The 4pσ level of FeH²⁶⁺ at R = 1.5 bohr

An electron in ℝ³ has H = −½Δ − 26/r_A − 1/r_B in atomic units, with A and B fixed 1.5 apart. In ξ = (r_A+r_B)/1.5 and η = (r_B−r_A)/1.5, 4pσ has axial angular momentum m = 0, 2 nodes in ξ and one node in η. We enclose the 4pσ eigenvalue E.

Bounds are rounded outwards (lower ones down, upper ones up). Gaps and percentages come from the printed numbers, unless stated otherwise.

At R = 0 the level is the 4p state of charge 27, at −729/32. 3sσ and 4pσ never cross, so at large R they end at −338/9 (n = 3 on A) and −169/8 (n = 4 on A), 4pσ with parabolic numbers n₁ = 2, n₂ = 1. The multipole series −169/8 − 1/R + 3/(13R²) + 18/(169R³) estimates −21.658, without proof.

With E = −(8/9)p², 2r_Ar_B(H−E) splits into
X = −∂(ξ²−1)∂ + p²(ξ²−1) − 40.5ξ on ξ > 1 and Y = −∂(1−η²)∂ + p²(1−η²) − 37.5η on |η| < 1.
Let α be X's third eigenvalue, and β Y's second. Both grow with p, and they cancel at the p of 4pσ. So any p and λ with α ≥ λ ≥ −β prove E ≥ −(8/9)p², and the reverse inequalities prove the reverse.

For a lower bound take p = 4.95 and λ = 1.95, and put ν = 40.5/2p = 45/11 and x = 9.9(ξ−1). Expand in Laguerre functions, f = e^(−x/2) Σ cₖLₖ(x). X is the diagonal 19.8(k+1/2) − ν(ν−1) − 40.5, plus D†D with D = x d/dx + x/2 − 34/11. D†D is a sum of squares that link neighbouring k. Dropping the squares that reach k ≥ 4 can only lower X − 1.95. It leaves a diagonal tail ≥ 34.0 and this form, exact in the proof and rounded here:
−45.19c₀² − 25.39c₁² − 5.595c₂² + 14.21c₃² + (3.091c₀ + c₁)² + (2.091c₁ + 2c₂)² + (1.091c₂ + 3c₃)².
Gaussian elimination, here and below on the exact form, gives the pivots −35.6 (c₀), −19.8 (c₁), 0.481 (c₂), 0.924 (c₃). Each negative one counts an eigenvalue under λ, and with 2 negative pivots, α ≥ 1.95.

On series Σ (2l+1)uₗPₗ(η) of Legendre polynomials, Y + 1.95 has the form Σ [(2l+1)(l²+l−35.55)uₗ² + 37.5(l+1)(uₗ−uₗ₊₁)² + 24.5025(l+1)(l+2)(uₗ−uₗ₊₂)²/(2l+3)]. Dropping the squares that reach l ≥ 9 leaves a tail ≥ 54.45 and this symmetric 9×9 band matrix:
l | diagonal | to l+1 | to l+2 | pivot
0 | 18.29 | −37.5 | −16.34 | 18.3
1 | 41.25 | −75 | −29.40 | −35.7
2 | 98.09 | −112.5 | −42.00 | 414
3 | 181.5 | −150 | −54.45 | 204
4 | 306.4 | −187.5 | −66.83 | 189
5 | 485.1 | −225 | −79.16 | 195
6 | 729.7 | −262.5 | −91.48 | 226
7 | 948.4 | −300 | – | 254
8 | 1011 | – | – | 153
With one negative pivot, β ≥ −1.95 and E ≥ −(8/9)(4.95)² ≥ −21.78.

For an upper bound keep every square, but set the coefficients with k ≥ 4 or l ≥ 9 to zero, which can only raise α and β. At p = 4.92, λ = 1.7 and ν = 675/164, X − 1.7 gives
−45.18c₀² − 25.50c₁² − 5.824c₂² + 13.86c₃² + (3.116c₀ + c₁)² + (2.116c₁ + 2c₂)² + (1.116c₂ + 3c₃)² + (0.1159c₃)²,
with pivots −35.5 (c₀), −19.8 (c₁), 0.327 (c₂), −11.4 (c₃), so α < 1.7. Y + 1.7 gives Σ [(2l+1)(l²+l−35.8)uₗ² + 37.5(l+1)(uₗ−uₗ₊₁)² + 24.2064(l+1)(l+2)(uₗ−uₗ₊₂)²/(2l+3)]:
l | diagonal | to l+1 | to l+2 | pivot
0 | 17.84 | −37.5 | −16.14 | 17.8
1 | 40.15 | −75 | −29.05 | −38.7
2 | 96.13 | −112.5 | −41.50 | 388
3 | 178.7 | −150 | −53.79 | 198
4 | 302.8 | −187.5 | −66.02 | 180
5 | 480.7 | −225 | −78.21 | 174
6 | 724.5 | −262.5 | −90.37 | 151
7 | 1046 | −300 | – | −53.3
8 | 1458 | – | – | 6868
With 2 negative pivots, β < −1.7 and E < −21.51.

Keeping N Laguerre and L Legendre terms, and tuning p, gives these bounds on E. The spreads are the distances between the two bounds on α, and on β, at the true p.
N | L | α spread | β spread | lower | upper | gap/(−E) | time
0 | 0 | – | – | −56.8 | none | – | 9 ms
4 | 3 | 0.0002 | 50 | −40.9 | −12.8 | 130% | 10 ms
4 | 5 | 0.0002 | 12 | −25.5 | −18.9 | 30% | 10 ms
4 | 7 | 0.0002 | 3 | −23.1 | −21.3 | 8.3% | 10 ms
4 | 9 | 0.0002 | 0.2 | −21.748 | −21.664 | 0.39% | 10 ms
4 | 11 | 0.0002 | 0.002 | −21.6773 | −21.6759 | 0.0065% | 10 ms
4 | 13 | 0.0002 | 2×10⁻⁵ | −21.67615 | −21.67604 | 0.00051% | 10 ms
5 | 13 | 1×10⁻⁶ | 2×10⁻⁵ | −21.6760803 | −21.6760724 | 3.6×10⁻⁵% | 10 ms
5 | 15 | 1×10⁻⁶ | 4×10⁻⁸ | −21.67607347 | −21.67607296 | 2.4×10⁻⁶% | 10 ms
The first row, with no squares, solves 10p + 20.25/p − 410.0625/p² = 76. With long cuts but one whole group of squares omitted, the bound is −40.5 without 37.5(1−η) (87% too low), −29.8 without p²(1−η²) (37% too low) and −24.3 without D†D (12% too low). The estimate −21.658 was 0.083% too high.

Uncertified, the eigenfunctions of X and Y for 4pσ have ⟨ξ⟩ = 1.501, ⟨ξ²⟩ = 2.419, ⟨η⟩ = 0.742 and ⟨η²⟩ = 0.584. So ⟨1/r_A⟩ = (4/3)(1.501 + 0.742)/(2.419 − 0.584) = 1.63, ⟨1/r_B⟩ = (4/3)(1.501 − 0.742)/(2.419 − 0.584) = 0.551. Their unrounded values give ⟨−½Δ⟩ = 21.2 and, by the virial theorem, dE/dR = 0.29.

Changing the number of ξ nodes from 2, cuts that reach a gap of 0.01% before rounding give:
level | ξ, η nodes | p | N | L | E
2pσ | 0, 1 | 9.8 | 2 | 15 | [−85.222, −85.220]
3pσ | 1, 1 | 6.6 | 3 | 12 | [−38.211, −38.207]
4pσ | 2, 1 | 4.9 | 4 | 11 | [−21.678, −21.675]
5pσ | 3, 1 | 4.0 | 5 | 11 | [−13.973, −13.972]
6pσ | 4, 1 | 3.3 | 6 | 10 | [−9.7591, −9.7585]
Written as −729/(2(n−δ)²), their midpoints have the quantum defects δ ≈ −0.068, −0.089, −0.101, −0.108 and −0.112.